Raising a lower bound a few operators at a time: 5 electrons in 4 orbitals of F···H···OOH with H1 1.05 Å from F and 1.36 Å from O3

The reacting complex F···H···OOH, with H1 1.05 Å from F and 1.36 Å from O3, in a straight line. We keep 5 electrons in 4 localized ROHF/cc-pVDZ orbitals of the doublet, and freeze the other 22. Filled in the mean field: 1 = s(O3), 2 = σ(H1–F). Half filled: 3 = p(O3). Empty: 4 = σ*(H1–F).

Let a_p and b_p remove an up and a down electron from orbital p, and E_pq = a_p†a_q + b_p†b_q. Then H = Σ h_pq E_pq + ½ Σ (pq|rs) (E_pq E_rs − δ_qr E_ps) is defined by these rounded integrals, with h_pq = h_qp and (pq|rs) = (qp|rs) = (rs|pq). Any others are set to zero. That can drop small repulsion integrals, apart from their mean field, which we add to h. With that and the rounding, this H is only a model of the active space. Energies are in millihartree.
h11 = −3329, h22 = −2733, h33 = −2576, h44 = −1787, h12 = −59, h14 = 103, h24 = −27
(11|11) = 843, (11|22) = 288, (11|33) = 748, (11|44) = 409, (22|22) = 932, (22|33) = 262, (22|44) = 687, (33|33) = 773, (33|44) = 366, (44|44) = 658
(12|12) = 3, (13|13) = 139, (14|14) = 31, (24|24) = 169, (34|34) = 8
(11|12) = 5, (11|14) = −92, (11|24) = 62, (22|12) = −22, (22|14) = 37, (22|24) = −147, (33|12) = 4, (33|14) = −78, (33|24) = 52, (44|12) = −3, (44|14) = 15, (44|24) = 2
(12|14) = 2, (12|24) = 18, (13|34) = −22, (14|24) = −6

E₀ is the lowest energy of this finite-basis H for 5 electrons with total spin 1/2. ⟨H⟩ is linear in the moments γ_pq = ⟨E_pq⟩ and Γ(pq|rs) = ⟨E_pq E_rs⟩ − δ_qr γ_ps, the spin-free one- and two-electron reduced density matrices (RDMs). As H is real, we can take the state to be real, with γ_pq = γ_qp and Γ(pq|rs) = Γ(rs|pq) = Γ(qp|sr). Minimizing ⟨H⟩ over all values of the moments that meet a chosen set of necessary conditions is a semidefinite program, and gives a lower bound (the variational 2-RDM method, or bootstrap).

Our operators are the excitations E_pq, the triplet excitations M_pq = √6 b_p†a_q, the singlet pairs S_pq = b_q a_p + b_p a_q, the triplet pairs T_pq = √6 a_q a_p, the hole pairs S† and T†, and c_p = √2 a_p and c†. The square roots only clear fractions. Averaging a state over all directions of its spin leaves γ and Γ unchanged, so we always do so, for trial states too. Then γ and Γ determine the averages of our operators' products. Normal ordering gives
⟨E_pq†E_rs⟩ = δ_pr γ_qs + Γ(qp|rs)
⟨M_pq†M_rs⟩ = 3δ_pr γ_qs − Γ(qp|rs) − 2Γ(qs|rp)
⟨S_pq†S_rs⟩ = Γ(pr|qs) + Γ(ps|qr)
⟨T_pq†T_rs⟩ = Γ(pr|qs) − Γ(ps|qr)
For holes, add 2δ_pq w_rs + 2δ_rs w_pq − δ_ps w_rq − δ_rq w_ps to each Γ(pq|rs), where w = δ − γ.

The N-representability conditions that we impose are:
- Sum rules, two for the number of electrons and one for the total spin: R = Σ γ_pp − 5, R_pq = Σ_r Γ(pq|rr) − 4γ_pq and V = Σ Γ(pq|qp) + 4 are zero.
- Box bounds: 0 ≤ γ_pp ≤ 2, 0 ≤ Γ(pp|qq) ≤ 4, and any other γ is within ±1 and Γ within ±2.
- ⟨A†A⟩ ≥ 0 for each single operator A above.
- The square O†O has ⟨O†O⟩ ≥ 0 for every real combination O of the operators in a chosen basis, so that their moment matrix ⟨A†B⟩ is positive semidefinite. It has a block for each type of operator, and the constant 1 counts as type E. Complete blocks give the P (S, T), Q (S†, T†) and G (E, M) conditions.

This H is small enough to diagonalize, so we do that first. To make a trial state, we take the main kets of the exact lowest state, and optimize and round their amplitudes. This trial state, which we don't normalize, gives an upper bound. In its kets, pq creates the singlet pair a_p†b_q† + a_q†b_p†, pp creates a_p†b_p†, and a lone p creates a_p†.
ψ = 200|11 22 3⟩ − 15|11 44 3⟩ + 3|13 22 4⟩ + 2|11 24 3⟩ + 2|14 22 3⟩ − 2|22 44 3⟩ − |12 44 3⟩
Its energy is U ≈ −9911.676, and its correlation energy, counted from its first ket, is 13.7. The orbitals hold 2.00, 1.99, 1.00 and 0.01 electrons. By the gap we mean U minus the lower bound, and by a gain or loss a rise or fall of the lower bound. We also solve with complete blocks beforehand, and use that bound and E₀ to judge our progress and decide when to stop.

We start with an empty basis. The bound is then −13128.

At each step we look for single operators or small groups that would rule out the current minimizer, and shortlist them, mainly by cheap estimates that use ψ. We try each candidate by solving again, and keep the one that raises the bound most per operator. Those that we show or work through are picked afterwards: the winner, and a sample that favours large gains and violations. Choices are made before rounding, and ties or very near ties are broken arbitrarily. Gains, losses and computed bounds follow from the rounded gaps, so a very small gain or loss shows as zero. Moments, matrix entries, weights and other diagnostics are each rounded from unrounded values, so they can disagree in the last digits, or show as zero when small. Numbers are computed in floating point unless they are called proved. Proved bounds are rounded outwards, and the windows between them come from the printed numbers, as do percentages. By the minimizer we mean the optimal moments, taken near their analytic centre if they aren't unique.

In tables, O combines the new operators, and perhaps some already in the basis, so that its square has a negative average at the minimizer.

Steps 1 to 3, showing only what we keep:
step | gap | add | O | ⟨O†O⟩ | in ψ | gain
1 | 3216 | M22, M24 | M22 + M24 | −12 | <0.1 | 772
2 | 2444 | M21 | M21 − M24 | −12 | 0.1 | 398
3 | 2046 | M12, M14, M44 | M12 − M14 + 0.9 M44 | −38 | <0.1 | 1090

The dual solution is a certificate: it writes ⟨H⟩ as the bound plus nonnegative terms, such as weighted squares. A term's slack is its value in ψ, so the slacks add up to the gap and show where the bound, or ψ, falls short. In a tight certificate, an operator's square can therefore have a large weight only if the operator nearly annihilates ψ. A certificate's split into squares isn't unique, so squares that we quote in different places can come from different splits.

Step 4. The gap is 956. We try 22 candidates, and show 6.
Terms with most slack, taking at most one from each block: 169(2 + Γ(24|24)) has 313; 139(2 + Γ(13|13)) has 278.
(a) The minimizer has Γ(14|24) = 2 (0.01 in ψ; coefficient −12 in ⟨H⟩, counting every term with this moment), γ22 = 2, γ44 = 0, Γ(11|44) = 0, Γ(14|41) = 0, Γ(22|44) = 0 and Γ(24|42) = 0. For O = M14 + 0.6 M42,
⟨O†O⟩ = [3γ44 − 2Γ(11|44) − Γ(14|41)] + 0.36[3γ22 − 2Γ(22|44) − Γ(24|42)] − 3.6Γ(14|24) = 0.00 + 2.16 − 7.20 = −5.04, against 2.1 in ψ.
Adding M42 would constrain Γ(24|24) and Γ(14|24), whose box-bound terms have slack 313 + 24 = 337. It gains 347.
(b) The minimizer has Γ(13|43) = 2 (0.00 in ψ; coefficient −44 in ⟨H⟩), Γ(13|13) = −2 (0.00 in ψ; coefficient 139 in ⟨H⟩), Γ(11|14) = 2 (0.01 in ψ; coefficient −184 in ⟨H⟩), Γ(11|11) = 2 and Γ(33|33) = 0. For O = S14 − S33 − 0.7 S11,
⟨O†O⟩ = [Γ(11|44) + Γ(14|41)] + 2Γ(33|33) + 0.98Γ(11|11) − 4Γ(13|43) − 2.8Γ(11|14) + 2.8Γ(13|13) = 0.00 + 0.00 + 1.96 − 8.00 − 5.60 − 5.60 = −17.24, against 2.0 in ψ.
Adding S11, S14 and S33 would constrain Γ(13|13), Γ(13|43) and Γ(11|14), whose box-bound terms have slack 278 + 88 + 50 = 416. They gain 378.
(c) The minimizer has Γ(13|34) = 2 (0.02 in ψ; coefficient −44 in ⟨H⟩), γ11 = 2, γ14 = 0, γ33 = 1, Γ(13|31) = −1 and Γ(34|43) = 0. For O = E13 − E34 + 0.9 E31,
⟨O†O⟩ = [γ33 + Γ(13|31)] + [γ44 + Γ(34|43)] + 0.81[γ11 + Γ(13|31)] − 2Γ(13|43) + 1.8Γ(13|13) − 1.8[γ14 + Γ(13|34)] = 0.00 + 0.00 + 0.81 − 4.00 − 3.60 − 3.60 = −10.39, against 0.8 in ψ.
Adding E13, E31 and E34 would constrain Γ(13|13), Γ(13|43) and Γ(13|34), whose box-bound terms have slack 278 + 88 + 87 = 453. They gain 432.
Gains from other candidates: E24 and E42 → 291; M11 → 54; S11† and S33† → 278.
We keep M42, which moves an electron from σ(H1–F) to σ*(H1–F) and flips its spin. To see why M24 and M42 go together, note that M24|11 44 3⟩ = −M42|11 22 3⟩. These kets have amplitudes −15 and 200 in ψ, so they cancel in M24 − 0.075 M42. Its square averages to 0.00015 in ψ, against 0.034 for M24 alone. The new certificate has M42 in the square of M24 − 0.27 M21 + 0.22 M44 − 0.11 M42 + …, with weight 255, and its cross terms with M42 supply all of the coefficient 169 of Γ(24|24) in ⟨H⟩.

Step 5. The gap is 609. We try 22 candidates, and show 11.
Terms with most slack: 139(2 + Γ(13|13)) has 278; 44(2 − Γ(13|43)) has 88; 44(2 − Γ(13|34)) has 87.
(a) The minimizer has Γ(13|13) = −2 (0.00 in ψ; coefficient 139 in ⟨H⟩) and Γ(13|43) = 2 (0.00 in ψ; coefficient −44 in ⟨H⟩). For A = S11†, B = S14† and C = S33†,
⟨A†A⟩ = 4 − 4γ11 + 2Γ(11|11) = 0
⟨A†B⟩ = −2γ14 + 2Γ(11|14) = 4.04, ⟨B†B⟩ = 2 − γ11 − γ44 + Γ(11|44) + Γ(14|41) = 0.00
⟨A†C⟩ = 2Γ(13|13) = −4, ⟨B†C⟩ = 2Γ(13|43) = 4, ⟨C†C⟩ = 4 − 4γ33 + 2Γ(33|33) = 0
So O = A − B + C has ⟨O†O⟩ = −24, against less than 0.1 in ψ.
Adding S11†, S14† and S33† would constrain Γ(13|13), Γ(13|43) and Γ(11|14), whose box-bound terms have slack 278 + 88 + 52 = 418. They gain 422.
(b) The minimizer has Γ(13|13) = −2 (0.00 in ψ; coefficient 139 in ⟨H⟩), γ11 = 2.00, γ33 = 1 and Γ(13|31) = −1.00. For O = E13 + 0.8 E31,
⟨O†O⟩ = [γ33 + Γ(13|31)] + 0.64[γ11 + Γ(13|31)] + 1.6Γ(13|13) = 0.00 + 0.64 − 3.20 = −2.56, against 0.64 in ψ.
Adding E13 and E31 would constrain Γ(13|13), whose box-bound term has slack 278. They gain 259.
(c) The minimizer has Γ(14|14) = −2 (−0.02 in ψ; coefficient 31 in ⟨H⟩), γ44 = 0.04, Γ(11|44) = 0.08 and Γ(14|41) = −0.04. For O = M14 − 0.6 M41,
⟨O†O⟩ = [3γ44 − 2Γ(11|44) − Γ(14|41)] + 0.36[3γ11 − 2Γ(11|44) − Γ(14|41)] + 3.6Γ(14|14) = 0.00 + 2.12 − 7.20 = −5.08, against 2.1 in ψ.
Adding M41 would constrain Γ(14|14) and Γ(12|41), whose box-bound terms have slack 61 + 12 = 73. It gains 61.
Gains from other candidates: E13 and E43 → 84; M11 → 73; M13, M31 and M34 → 363; M13 and M34 → 88; S11, S14 and S33 → 374; S11, S33 and S44 → 300; S14 and S33 → 88; S11†, S33† and S44† → 355.
We keep S11†, S14† and S33†. Since S11† puts an electron into the nearly full s(O3), it nearly annihilates ψ, and its square averages to only 0.0004 there. The new certificate has S11† in the square of S11† + 0.2 S33† − 0.04 S14†, with weight 171, and its cross terms with S11† supply all of the coefficient 139 of Γ(13|13) in ⟨H⟩.

Step 6. The gap is 187.1. We try 22 candidates, and show 8.
Slack in each block or other part of the certificate, leaving out any that rounds to zero: box bounds 181, single operators 3, M 3.
Terms with most slack: 44(2 − Γ(13|34)) has 87; 31(2 + Γ(14|14)) has 61.
(a) The minimizer has Γ(14|14) = −2 (−0.02 in ψ; coefficient 31 in ⟨H⟩). For A = S11† and B = S44†,
⟨A†A⟩ = 4 − 4γ11 + 2Γ(11|11) = 0
⟨A†B⟩ = 2Γ(14|14) = −4, ⟨B†B⟩ = 4 − 4γ44 + 2Γ(44|44) = 3.89
So O = A + 0.6B has ⟨O†O⟩ = −3.4, against 1.4 in ψ.
Adding S44† would constrain Γ(14|14) and Γ(34|34), whose box-bound terms have slack 61 + 16 = 77. It gains 76.7.
(b) The minimizer has Γ(11|12) = −2 (0.00 in ψ; coefficient 10 in ⟨H⟩), γ11 = 2.00, Γ(11|11) = 1.99, Γ(11|22) = 3.92 and Γ(12|21) = −1.96. For O = M11 − M21,
⟨O†O⟩ = [3γ11 − 3Γ(11|11)] + [3γ11 − 2Γ(11|22) − Γ(12|21)] + 6Γ(11|12) = 0.03 + 0.12 − 12.00 = −11.85, against less than 0.1 in ψ.
Adding M11 would constrain Γ(12|41) and Γ(11|12), whose box-bound terms have slack 12 + 4 = 16. It gains 16.6.
(c) The minimizer has Γ(13|34) = 2 (0.02 in ψ; coefficient −44 in ⟨H⟩), Γ(11|33) = 1.99, Γ(13|31) = −1.00, Γ(14|33) = 0.08, Γ(33|44) = 0.03 and Γ(34|43) = 0.00. For O = T34 − 0.5 T13,
⟨O†O⟩ = [Γ(33|44) − Γ(34|43)] + 0.25[Γ(11|33) − Γ(13|31)] − [Γ(13|34) − Γ(14|33)] = 0.03 + 0.75 − 1.92 = −1.14, against 0.75 in ψ.
Adding T13 and T34 would constrain Γ(13|34), whose box-bound term has slack 87. They gain 42.0.
Gains from other candidates: E13 and E43 → 84.2; M33 → 85.4; S11, S33 and S44 → 67.9; S13 and S34 → 75.9; S12† → 16.4.
We keep M33, which flips the spin in p(O3). The new certificate has M33 in the square of M14 + 0.12 M22 + 0.08 M33 − 0.06 M44 + …, with weight 132, and its cross terms with M33 supply all of the coefficient −44 of Γ(13|34) in ⟨H⟩.

Step 7. The gap is 101.7. We try 22 candidates, and show 13.
Slack by part: box bounds 94, single operators 3, M 5.
(a) The minimizer has Γ(11|12) = −2 (0.00 in ψ; coefficient 10 in ⟨H⟩), γ11 = 1.99, γ12 = 0.00, γ22 = 1.97, Γ(11|11) = 1.98, Γ(11|22) = 3.93 and Γ(12|21) = −1.97. For O = S11† + S12†,
⟨O†O⟩ = [4 − 4γ11 + 2Γ(11|11)] + [2 − γ11 − γ22 + Γ(11|22) + Γ(12|21)] + 2[2Γ(11|12) − 2γ12] = 0.00 + 0.00 − 8.00 = −8.00, against less than 0.01 in ψ.
Adding S12† would constrain Γ(12|41) and Γ(11|12), whose box-bound terms have slack 12 + 2 = 14. It gains 16.6.
(b) The minimizer has Γ(34|34) = −2 (0.00 in ψ; coefficient 8 in ⟨H⟩), Γ(14|14) = −2 (−0.02 in ψ; coefficient 31 in ⟨H⟩), Γ(13|13) = 0, Γ(33|33) = 0 and Γ(44|44) = 0.03. For O = S44 + 0.8 S33 + 0.4 S11,
⟨O†O⟩ = 2Γ(44|44) + 1.28Γ(33|33) + 0.32Γ(11|11) + 3.2Γ(34|34) + 1.6Γ(14|14) + 1.28Γ(13|13) = 0.06 + 0.00 + 0.63 − 6.40 − 3.20 + 0.00 = −8.91, against 0.63 in ψ.
Adding S11, S33 and S44 would constrain Γ(14|14) and Γ(34|34), whose box-bound terms have slack 61 + 16 = 77. They gain 69.1.
Gains from other candidates: E11, E12 and E33 → 4.0; E12 and E14 → 12.6; E13 and E23 → 3.9; E14 and E41 → 58.1; E34 and E43 → 13.6; M11 → 16.7; M41 → 61.2; S11 and S44 → 53.1; S44† → 76.9; T12† and T14† → 12.6; T13† and T23† → 4.0.
We keep S44†, which puts a singlet pair into σ*(H1–F). The new certificate has S44† in the square of S11† + 0.26 S33† − 0.23 S14† + 0.04 S44†, with weight 178, and its cross terms with S44† supply all of the coefficient 31 of Γ(14|14) in ⟨H⟩.

Step 8. The gap is 24.75. We try 22 candidates.
Slack by part: box bounds 16.1, single operators 3.1, M 4.7, S† 0.9.
As a check, we then solve for each operator not yet in block M, with these gains: M11 → 16.56; M13 → 0.00; M23 → 0.00; M31 → 0.00; M32 → 0.00; M34 → 0.00; M41 → 0.73; M43 → 0.00.
And for each not yet in block S†: S12† → 16.52; S13† → 0.00; S22† → 5.88; S23† → 0.00; S24† → 1.84; S34† → 0.00.
The best of these is also the best of our candidates. We keep M11, which flips the spin in s(O3).

If a square averages to −v at the minimizer, forcing it up to zero should raise the bound by about kv²/2, where k is its stiffness. A new operator often gains more than that, since it allows other squares too. One extra solve gives the stiffness of every square: 1/k = gᵀ(∇²Φ)⁻¹g, where g is the gradient of that average with respect to the independent moments, and Φ = −μ Σ log det is the interior-point solver's barrier, summed over the blocks and scalar inequalities, at the central path's point with μ = gap/200. These estimates can be a poor guide, so we leave them out at steps where box bounds account for much of the gap, and out of a step's table, or its set of worked examples, if that has an estimate far above the gap.

Step 9. The gap is 8.19. We try 22 candidates, and show 8.
Terms with most slack: the square of S22† with weight 107 has 2.4; the square of M24 + 0.4 M44 − 0.28 M21 + 0.15 M22 + … with weight 164 has 2.2; the square of S11† − 0.34 S14† + 0.28 S33† + 0.04 S44† with weight 175 has 0.8.
add | lowest eigenvector of the enlarged matrix | eigenvalue −v | eigenvector's square in ψ | k | kv²/2 | gain
E12, E21 | 0.9 E12 + 0.4 E21 | −0.0037 | 0.0031 | 17000 | 0.12 | 0.18
E14, E22, E33 | 0.7 E14 − 0.7 E33 + 0.3 E22 | −0.042 | 0.0031 | 870 | 0.77 | 1.07
M41 | 0.9 M14 − 0.4 M21 + 0.2 M24 − 0.05 M41 + … | −0.013 | 0.026 | 3300 | 0.28 | 0.69
S22, S24, S44 | 0.9 S24 − 0.4 S44 − 0.09 S22 | −0.0068 | 0.013 | 3300 | 0.08 | 0.09
S22† | 0.9 S22† + 0.5 S11† + 0.2 S14† + 0.1 S44† + … | −0.068 | 0.0065 | 8.3 | 0.02 | 5.63
S24† | 0.8 S24† + 0.5 S11† − 0.2 S14† + 0.06 S44† + … | −0.021 | 0.010 | 5.3 | <0.01 | 1.43
T12†, T24† | 0.7 T24† − 0.7 T12† | −0.030 | 0 | 680 | 0.31 | 0.39
T13†, T23† | 0.9 T13† + 0.3 T23† | −0.010 | 0.0018 | 420 | 0.02 | 0.06
We keep S22†, which puts a singlet pair into σ(H1–F). Note that S22†|11 44 3⟩ = S44†|11 22 3⟩. These kets have amplitudes −15 and 200 in ψ, so they cancel in S22† + 0.075 S44†. Its square averages to 0 in ψ, against 0.022 for S22† alone. The new certificate has S22† in the square of S22† − 0.29 S14† + 0.24 S11† + 0.09 S44†, with weight 249, and its cross terms with S22† supply 89 of the coefficient 169 of Γ(24|24) in ⟨H⟩.

Step 10. The gap is 2.564. We try 22 candidates, and show 9.
Terms with most slack: the square of M14 − 0.27 M24 − 0.16 M44 + 0.13 M12 + … with weight 210 has 0.9; the square of S22† − 0.8 S14† + 0.69 S11† + 0.55 S33† + … with weight 133 has 0.28; the square of S13† with weight 357 has 0.19.
(a) The minimizer has Γ(11|44) = 0.031 (0.023 in ψ) and Γ(13|34) = 0.07 (0.02 in ψ; coefficient −44 in ⟨H⟩). For A = M14, B = M33 and C = M41,
⟨A†A⟩ = 3γ44 − 2Γ(11|44) − Γ(14|41) = 0.0071
⟨A†B⟩ = −2Γ(13|34) − Γ(14|33) = −0.145, ⟨B†B⟩ = 3γ33 − 3Γ(33|33) = 3.00
⟨A†C⟩ = −3Γ(14|14) = 0.125, ⟨B†C⟩ = −2Γ(13|34) − Γ(14|33) = −0.15, ⟨C†C⟩ = 3γ11 − 2Γ(11|44) − Γ(14|41) = 5.95
So O = A + 0.05B − 0.02C has ⟨O†O⟩ = −0.0022, against 0.0045 in ψ.
Adding M41 would give the enlarged matrix the lowest eigenvalue −0.0027, whose eigenvector's square has stiffness 39000, which suggests a gain of 0.14. It gains 0.265.
(b) The minimizer has Γ(13|34) = 0.07 (0.02 in ψ; coefficient −44 in ⟨H⟩). For A = S13† and B = S34†,
⟨A†A⟩ = 2 − γ11 − γ33 + Γ(11|33) + Γ(13|31) = 0
⟨A†B⟩ = −γ14 + Γ(13|34) + Γ(14|33) = 0.080, ⟨B†B⟩ = 2 − γ33 − γ44 + Γ(33|44) + Γ(34|43) = 1.00
So O = A − 0.1B has ⟨O†O⟩ = −0.0060, against 0.0065 in ψ.
Adding S13† and S34† would give eigenvalue −0.0063 and stiffness 25000, so we expect 0.50. They gain 1.171, though neither helps alone.
(c) The minimizer has Γ(14|22) = −0.019 (0.010 in ψ; coefficient 74 in ⟨H⟩) and Γ(12|24) = 0.009 (−0.005 in ψ; coefficient 36 in ⟨H⟩). For A = T24† and B = T12†,
⟨A†A⟩ = 6 − 3γ22 − 3γ44 + Γ(22|44) − Γ(24|42) = 0
⟨A†B⟩ = 3γ14 + Γ(12|24) − Γ(14|22) = 0.013, ⟨B†B⟩ = 6 − 3γ11 − 3γ22 + Γ(11|22) − Γ(12|21) = 0.006
So O = A − 0.8B has ⟨O†O⟩ = −0.017, against 0 in ψ.
Adding T12† and T24† would give eigenvalue −0.011 and stiffness 3700, so we expect 0.22. They gain 0.230.
Gains from other candidates: E13 and E43 → 0.257; S22, S33 and S44 → 0.021; S13†, S23† and S34† → 1.172; S24† → 0.497; T13† and T23† → 0.004; T14† and T24† → 0.002.
We keep S13† and S34†. Note that S13†|13 22 4⟩ = 2 S34†|11 22 3⟩ and S13†|14 22 3⟩ = −S34†|11 22 3⟩. In ψ, |13 22 4⟩, |14 22 3⟩ and |11 22 3⟩ have amplitudes 3, 2 and 200, so they cancel in S13† − 0.02 S34†. Its square averages to 0.00012 in ψ, against 0.00052 for S13† alone. The new certificate has S34† in the square of S13† − 0.03 S34†, with weight 457, and its cross terms with S34† supply −31 of the coefficient −44 of Γ(13|34) in ⟨H⟩.

Step 11. The gap is 1.393. We try 17 candidates, and show 11.
Slack by part: single operators 0.33, M 0.81, S† 0.25.
Terms with most slack: the square of M24 − 0.54 M12 − 0.33 M21 + 0.18 M44 + … with weight 176 has 0.52; the square of T13† with weight 318 has 0.21; the square of S13† − 0.03 S34† with weight 457 has 0.13.
(a) The minimizer has Γ(34|34) = −0.015 (0.000 in ψ; coefficient 8 in ⟨H⟩), Γ(33|33) = 0 and Γ(44|44) = 0.014. For O = S33 + 0.6 S44,
⟨O†O⟩ = 2Γ(33|33) + 0.72Γ(44|44) + 2.4Γ(34|34) = 0.000 + 0.010 − 0.036 = −0.026, against 0.0083 in ψ.
Adding S33 and S44 would give eigenvalue −0.020 and stiffness 130, so we expect 0.026. They gain 0.045.
(b) The minimizer has γ14 = 0.012 (0.005 in ψ; coefficient 206 in ⟨H⟩) and Γ(12|24) = −0.010 (−0.005 in ψ; coefficient 36 in ⟨H⟩). For A = S12† and B = S24†,
⟨A†A⟩ = 2 − γ11 − γ22 + Γ(11|22) + Γ(12|21) = 0
⟨A†B⟩ = −γ14 + Γ(12|24) + Γ(14|22) = −0.0038, ⟨B†B⟩ = 2 − γ22 − γ44 + Γ(22|44) + Γ(24|42) = 0
So O = A + B has ⟨O†O⟩ = −0.0076, against 0.00010 in ψ.
Adding S12† and S24† would give eigenvalue −0.0061 and stiffness 1.8, so we expect less than 0.001. They gain 0.576, and separately they gain 0.089 and 0.304.
(c) The minimizer has γ44 = 0.0153 (0.0120 in ψ) and Γ(12|44) = 0.0031 (0.0016 in ψ; coefficient −6 in ⟨H⟩). For A = S14† and B = S24†,
⟨A†A⟩ = 2 − γ11 − γ44 + Γ(11|44) + Γ(14|41) = 0.0001
⟨A†B⟩ = −γ12 + Γ(12|44) + Γ(14|42) = 0.0021, ⟨B†B⟩ = 2 − γ22 − γ44 + Γ(22|44) + Γ(24|42) = 0
So O = A − B has ⟨O†O⟩ = −0.0041, against 0.00022 in ψ.
Adding S24† would give eigenvalue −0.0028 and stiffness 0.018, so we expect less than 0.001. It gains 0.304.
Gains from other candidates: E12, E22 and E33 → 0.001; E14, E22 and E33 → 0.230; M41 → 0.135; S22, S33 and S44 → 0.047; S23† → 0.001; T12† and T24† → 0.264; T13† and T23† → 0.001; T14† and T24† → 0.003.
We keep S24†, which puts a singlet pair into σ(H1–F) and σ*(H1–F). Since S24† puts an electron into the nearly full σ(H1–F), it nearly annihilates ψ, and its square averages to only 0.0004 there. The new certificate has S24† in the square of S24† − 0.15 S22† + …, with weight 433, and its cross terms with S24† supply −263 of the coefficient −294 of Γ(22|24) in ⟨H⟩.

Step 12. The gap is 1.089. We try 22 candidates, and show 8.
(a) The minimizer has Γ(34|43) = −0.014 (−0.006 in ψ; coefficient 8 in ⟨H⟩). For A = S34 and B = S13,
⟨A†A⟩ = Γ(33|44) + Γ(34|43) = 0.0001
⟨A†B⟩ = Γ(13|34) + Γ(14|33) = 0.040, ⟨B†B⟩ = Γ(11|33) + Γ(13|31) = 1.00
So O = A − 0.04B has ⟨O†O⟩ = −0.0015, against 0.0061 in ψ.
Adding S13 and S34 would give eigenvalue −0.0015 and stiffness 1100, so we expect 0.001. They gain 0.002.
(b) The minimizer has Γ(34|34) = −0.014 (0.000 in ψ; coefficient 8 in ⟨H⟩), Γ(33|33) = 0.000 and Γ(44|44) = 0.014. For O = S33 + 0.6 S44,
⟨O†O⟩ = 2Γ(33|33) + 0.72Γ(44|44) + 2.4Γ(34|34) = 0.000 + 0.010 − 0.034 = −0.024, against 0.0083 in ψ.
Adding S33 and S44 would give eigenvalue −0.018 and stiffness 130, so we expect 0.021. They gain 0.029.
(c) The minimizer has γ14 = 0.0070 (0.0050 in ψ; coefficient 206 in ⟨H⟩) and γ44 = 0.0139 (0.0120 in ψ). For A = S12† and B = S24†,
⟨A†A⟩ = 2 − γ11 − γ22 + Γ(11|22) + Γ(12|21) = 0
⟨A†B⟩ = −γ14 + Γ(12|24) + Γ(14|22) = −0.0025, ⟨B†B⟩ = 2 − γ22 − γ44 + Γ(22|44) + Γ(24|42) = 0.0003
So O = A + 0.9B has ⟨O†O⟩ = −0.0043, against 0.00006 in ψ.
Adding S12† would give eigenvalue −0.0027 and stiffness 0.056, so we expect less than 0.001. It gains 0.272.
Gains from other candidates: E13 and E23 → 0.000; E14, E22 and E33 → 0.096; M41 → 0.184; S22, S33 and S44 → 0.038; T12† and T24† → 0.216.
We keep S12†, which puts a singlet pair into s(O3) and σ(H1–F).

Step 13. The gap is 0.817. We try 10 candidates, and show 8.
Slack by part: single operators 0.16, M 0.38, S† 0.28.
Terms with most slack: the square of M12 − 0.74 M24 + 0.33 M14 + 0.28 M21 + … with weight 105 has 0.19; the square of T13† with weight 244 has 0.16; the square of S13† − 0.04 S34† with weight 387 has 0.16.
(a) The minimizer has Γ(34|34) = −0.013 (0.000 in ψ; coefficient 8 in ⟨H⟩), Γ(33|33) = 0.001 and Γ(44|44) = 0.012. For O = S33 + 0.7 S44,
⟨O†O⟩ = 2Γ(33|33) + 0.98Γ(44|44) + 2.8Γ(34|34) = 0.002 + 0.012 − 0.036 = −0.022, against 0.011 in ψ.
Adding S33 and S44 would give eigenvalue −0.016 and stiffness 130, so we expect 0.017. They gain 0.023.
(b) The minimizer has Γ(13|34) = 0.037 (0.020 in ψ; coefficient −44 in ⟨H⟩) and Γ(14|14) = −0.036 (−0.020 in ψ; coefficient 31 in ⟨H⟩). For A = M14, B = M33 and C = M41,
⟨A†A⟩ = 3γ44 − 2Γ(11|44) − Γ(14|41) = 0.0028
⟨A†B⟩ = −2Γ(13|34) − Γ(14|33) = −0.080, ⟨B†B⟩ = 3γ33 − 3Γ(33|33) = 3.00
⟨A†C⟩ = −3Γ(14|14) = 0.107, ⟨B†C⟩ = −2Γ(13|34) − Γ(14|33) = −0.08, ⟨C†C⟩ = 3γ11 − 2Γ(11|44) − Γ(14|41) = 5.96
So O = A + 0.03B − 0.02C has ⟨O†O⟩ = −0.0011, against 0.0015 in ψ.
Adding M41 would give eigenvalue −0.0019 and stiffness 87000, so we expect 0.16. It gains 0.209.
Gains from other candidates: E13, E23 and E43 → 0.001; S22, S33 and S44 → 0.033; S23† → 0.003; T12† and T24† → 0.003; T13† and T34† → 0.150; T14† and T24† → 0.003.
We keep M41, which moves an electron from s(O3) to σ*(H1–F) and flips its spin. Note that M14|22 44 3⟩ = −M41|11 22 3⟩. These kets have amplitudes −2 and 200 in ψ, so they cancel in M14 − 0.01 M41. Its square averages to 0.00082 in ψ, against 0.0014 for M14 alone.

Step 14. The gap is 0.608. We try 13 candidates, and show 7.
Slack by part: single operators 0.20, M 0.23, S† 0.18.
Terms with most slack: the square of T13† with weight 267 has 0.18; the square of M24 − 0.76 M12 − 0.24 M14 − 0.16 M21 + … with weight 138 has 0.14; the square of S13† − 0.03 S34† with weight 401 has 0.10.
(a) The minimizer has γ14 = 0.014 (0.005 in ψ; coefficient 206 in ⟨H⟩). For A = T13† and B = T34†,
⟨A†A⟩ = 6 − 3γ11 − 3γ33 + Γ(11|33) − Γ(13|31) = 0
⟨A†B⟩ = 3γ14 + Γ(13|34) − Γ(14|33) = 0.059, ⟨B†B⟩ = 6 − 3γ33 − 3γ44 + Γ(33|44) − Γ(34|43) = 2.98
So O = A − 0.02B has ⟨O†O⟩ = −0.0012, against 0.00066 in ψ.
Adding T13† and T34† would give eigenvalue −0.0012 and stiffness 160000, so we expect 0.12. They gain 0.186.
(b) The minimizer has Γ(13|32) = 0.0026 (−0.0006 in ψ; coefficient 0 in ⟨H⟩), Γ(23|32) = −0.9993 (−0.994 in ψ; coefficient 0 in ⟨H⟩), γ33 = 1.0006, Γ(13|31) = −0.9989, Γ(13|34) = 0.031, Γ(23|34) = −0.009 and Γ(34|43) = 0.00. For O = E13 − 0.9 E23 − 0.04 E43,
⟨O†O⟩ = [γ33 + Γ(13|31)] + 0.81[γ33 + Γ(23|32)] + 0.0016[γ33 + Γ(34|43)] − 1.8Γ(13|32) − 0.08Γ(13|34) + 0.072Γ(23|34) = 0.0017 + 0.0011 + 0.0016 − 0.0047 − 0.0025 − 0.0006 = −0.0034, against 0.0056 in ψ.
Adding E13, E23 and E43 would give eigenvalue −0.0019 and stiffness 540, so we expect 0.001. They gain 0.001.
(c) The minimizer has Γ(34|34) = −0.015 (0.000 in ψ; coefficient 8 in ⟨H⟩), Γ(22|22) = 1.99, Γ(23|23) = 0.00, Γ(24|24) = −0.15, Γ(33|33) = 0.001 and Γ(44|44) = 0.012. For O = S33 + S44 + 0.1 S22,
⟨O†O⟩ = 2Γ(33|33) + 2Γ(44|44) + 0.02Γ(22|22) + 4Γ(34|34) + 0.4Γ(23|23) + 0.4Γ(24|24) = 0.002 + 0.024 + 0.040 − 0.060 + 0.000 − 0.060 = −0.054, against 0.0031 in ψ.
Adding S22, S33 and S44 would give eigenvalue −0.029 and stiffness 110, so we expect 0.046. They gain 0.044.
Gains from other candidates: E13 and E23 → 0.001; S33 and S44 → 0.027; S23† → 0.003; T12† and T24† → 0.005.
We keep T13† and T34†.

With 21 operators added, the bound is −9912.098 and the gap is 0.422. We stop here, because little is left to gain in this way.

To judge what completing one block would gain, we can add up kv²/2 over the negative eigenvectors that it would have at the last minimizer:
block | lowest eigenvalue | Σ kv²/2 | gain
E | −0.00016 | 0.001 | 0.001
M | −0.00018 | <0.001 | 0.000
S | −0.028 | 0.043 | 0.044
S† | −0.00042 | <0.001 | 0.001
T | 0.0012 | 0 | 0.000
T† | −0.0011 | 0.001 | 0.003
Completing every block, which gives all of P, Q and G, would leave a gap of 0.319. Adding the T1 and T2 conditions as well, ⟨O†O + OO†⟩ ≥ 0 for every cubic O, would leave 0.024.

To see which of the first 13 choices still matter, we take each out of the final basis in turn:
operators | gain when added | loss if removed now
M22, M24 | 772 | 57.3
M21 | 398 | 0.019
M12, M14, M44 | 1090 | 20.96
M42 | 347 | 2.215
S11†, S14†, S33† | 422 | 383
M33 | 85.4 | 0.272
S44† | 76.9 | 18.36
M11 | 16.56 | 0.002
S22† | 5.63 | 3.23
S13†, S34† | 1.171 | 0.945
S24† | 0.304 | 0.626
S12† | 0.272 | 0.384
M41 | 0.209 | 0.245

A cheaper search takes the candidate with the highest score per operator at each step, without trying the others. Let −v be the lowest eigenvalue that the candidate's block would have at the minimizer, and s the average in ψ of that eigenvector's square. To offset the factors √6, we divide the violations in blocks M, T and T† by 3 before comparing them. From the same start, each score picks up to 13 operators, and stops sooner if it finds no candidate that fits. These are its picks, and the gap after each:
By the violation v: S11†, S12† and S24† → 3058; S14† → 2677; S22† → 1767; S44† → 1153; S33† → 771; S13† and S34† → 595; S23† → 595; S24 and S44 → 489; S14 → 339.
By the relative violation v/(v + s): S12† and S14† → 3200; S33† → 3112; S11† → 2475; S24† → 2311; S22† → 1401; S44† → 771; T12† and T24† → 561; T14† → 528; M12 and M22 → 377; M14 → 376.
By their product v²/(v + s): S11†, S12† and S24† → 3058; S14† → 2677; S22† → 1767; S33† → 1401; S44† → 771; S13† and S34† → 595; S23† → 595; S24 and S44 → 489; S14 → 339.
The search above left 8.19 after 13 operators.

For a proof in whole numbers, we take the conditions that we chose, and leave out operators or split blocks wherever that loses little. We then search for whole numbers near their sum-of-squares certificate for 400⟨H⟩, by lattice reduction and simulated annealing, having found nothing good enough for 40⟨H⟩ or 100⟨H⟩. Each Gram matrix Z below is given by its lower triangle. It is positive semidefinite, since in Gaussian elimination every pivot is positive, and so Σ Z_AB ⟨A†B⟩ ≥ 0.

M24: 86118
M14: 4809 77091
M22: 28032 28237 41606
M12: −24214 −3189 5324 18933
M44: 8286 −12517 8592 4554 9996
M21: −7894 −2462 −2938 3246 −189 951
M42: −6352 573 −1608 1845 −736 560 481
M33: −19 1426 554 31 −218 −31 19 27
M41: 419 −1044 −278 −120 195 −11 −44 −20 17
Pivots: 86118, 76822, 23221, 3828, 2311, 11, 0.07, 0.07, 0.008

S24†: 186351
S14†: 11095 114540
S22†: −164 −31881 95375
S33†: 0 −4400 0 83398
S11†: −3473 −5196 5169 13900 75370
S12†: 57069 −2400 −1621 0 200 18856
S44†: 1325 −2279 7372 800 1534 288 602
Pivots: 186351, 113879, 86455, 83210, 72647, 945, 0.08

S13†: 174642
S34†: −4687 126
Pivots: 174642, 0.21

T13†: 121258
T34†: −1301 14
Pivots: 121258, 0.04

Single squares, with |O|² = O†O: 27248|T14†|²
Sum rules: −212113 R + 16752 R11 + 3200 R12 − 52816 R14 + 119360 R22 + 41600 R24 − 13452 R33 + 159276 R44 + 1108 V
Subtract the averages of all these from 400⟨H⟩. For example, these coefficients of 400⟨H⟩ split as follows:
Γ(11|24): 49600 = 12800 (M) − 4800 (S†) + 41600 (sum rules)
Γ(12|21): 1200 = −19884 (M) + 18856 (S†) + 2216 (sum rules) + 12 (remainder)
Γ(13|31): 55600 = 174642 (S†) − 121258 (T†) + 2216 (sum rules)
Γ(22|24): −117600 = −158544 (M) − 656 (S†) + 41600 (sum rules)
Γ(24|24): 67600 = 38112 (M) + 29488 (S†)
Γ(24|33): 41600 = 41600 (sum rules)
The remainder is −3964127 − 347γ11 − 2γ12 + 2γ24 + 13γ44 + 12Γ(12|21) + 195Γ(22|44) + 229Γ(33|33), which by the box bounds is at least −3964849.
So E₀ ≥ −3964849/400. The computed bound was −9912.098, so this shorter proof gives up 0.025.

With the trial state, we have proved −9912.123 ≤ E₀ ≤ −9911.676, a window of 0.447, or 3.3% of ψ's correlation energy. Our earlier diagonalization gave E₀ ≈ −9911.700, so the lower bound is off by 0.423 and the upper by 0.024.